Bazley's bounds for a two-electron quantum dot, with truncated Coulomb repulsion

Two electrons in ℝ² have H = ½(p₁² + p₂² + r₁² + r₂²) + V in oscillator units, with V = 20/(0.5 + r) at distance r. E is the lowest level with relative angular momentum 3 (a triplet) and an unexcited centre of mass.

Bounds are rounded outwards (lower ones down, upper ones up). Gaps come from the printed numbers.

Write the state as f(r) times the free r³ exp(−r²/4). On f, H = 5 + K + V, and means ⟨…⟩ have the weight r⁷ exp(−r²/2). Here Krᵏ = k rᵏ − k(k + 6) rᵏ⁻², so Kr² = −16 + 2r² and Kr⁴ = −40r² + 4r⁴. ⟨Krᵏ⟩ = 0 and ⟨r⟩ = μ = (35/16)√(π/2) ≈ 2.741625 give ⟨r²⟩ = 8, ⟨r³⟩ = 9μ, ⟨r⁴⟩ = 80, ⟨r⁵⟩ = 99μ, ⟨r⁶⟩ = 960, ⟨r⁷⟩ = 1287μ, ⟨r⁸⟩ = 13440 and ⟨r⁹⟩ = 19305μ.

K has eigenfunctions f₀ = 1, f₁ = 1 − (1/8)r² and f₂ = 1 − (1/4)r² + (1/80)r⁴, at 0, 2 and 4, and ⟨f₁²⟩ = ⟨1 − (1/4)r² + (1/64)r⁴⟩ = 1 − 2 + 5/4 = 1/4 and ⟨f₂²⟩ = ⟨1 − (1/2)r² + (7/80)r⁴ − (1/160)r⁶ + (1/6400)r⁸⟩ = 1 − 4 + 7 − 6 + 21/10 = 1/10. If P projects on the first n, Schwarz's inequality gives Bazley's V ≥ P(PV⁻¹P)⁻¹P. K plus this smaller operator is an n × n matrix with all other levels untouched, so its levels are lower bounds. V⁻¹ = (0.5 + r)/20 needs
⟨f₀|0.5 + r|f₀⟩ = ⟨1/2 + r⟩ = 1/2 + μ
⟨f₀|0.5 + r|f₁⟩ = ⟨1/2 + r − (1/16)r² − (1/8)r³⟩ = 1/2 + μ − 1/2 − (9/8)μ = −(1/8)μ
⟨f₁|0.5 + r|f₁⟩ = ⟨1/2 + r − (1/8)r² − (1/4)r³ + (1/128)r⁴ + (1/64)r⁵⟩ = 1/8 + (19/64)μ
⟨f₀|0.5 + r|f₂⟩ = ⟨1/2 + r − (1/8)r² − (1/4)r³ + (1/160)r⁴ + (1/80)r⁵⟩ = −(1/80)μ
⟨f₁|0.5 + r|f₂⟩ = ⟨1/2 + r − (3/16)r² − (3/8)r³ + (7/320)r⁴ + (7/160)r⁵ − (1/1280)r⁶ − (1/640)r⁷⟩ = −(7/128)μ
⟨f₂|0.5 + r|f₂⟩ = ⟨1/2 + r − (1/4)r² − (1/2)r³ + (7/160)r⁴ + (7/80)r⁵ − (1/320)r⁶ − (1/160)r⁷ + (1/12800)r⁸ + (1/6400)r⁹⟩ = 1/20 + (173/1280)μ.
Normalized, V⁻¹ ≈ [[0.1621, −0.03427, −0.005419], [−0.03427, 0.1878, −0.04741], [−0.005419, −0.04741, 0.2103]], which is inverted before rounding.
n = 1 gives the level 20/(1/2 + μ) ≈ 6.170, but f₁ stays at 2, so only E − 5 ≥ 2.
For n = 2, inverting and adding K gives [[6.417, 1.171], [1.171, 7.539]], with lowest eigenvalue 6.978 − √(0.561² + 1.171²) ≈ 5.680, but f₂ stays at 4, so only E − 5 ≥ 4.
For n = 3, inverting and adding K gives [[6.4588, 1.2944, 0.4583], [1.2944, 7.9062, 1.3651], [0.4583, 1.3651, 9.0753]], with lowest eigenvalue 5.668 < 6, so E − 5 ≥ 5.667.

Rayleigh–Ritz in the same functions gives upper bounds. Here are the bounds on E − 5, with gaps relative to V's shift of this level, about 5.67.
n | lower | upper | gap
1 | 2.000 | 6.478 | 79%
2 | 4.000 | 5.703 | 30%
4 | 5.66768088 | 5.66768168 | 1.4×10⁻⁵%
8 | 5.66768101 | 5.66768135 | 6.0×10⁻⁶%
16 | 5.667681170 | 5.667681216 | 8.1×10⁻⁷%
32 | 5.6676812006 | 5.6676812042 | 6.3×10⁻⁸%
Altogether 10.6676812006 ≤ E ≤ 10.6676812042.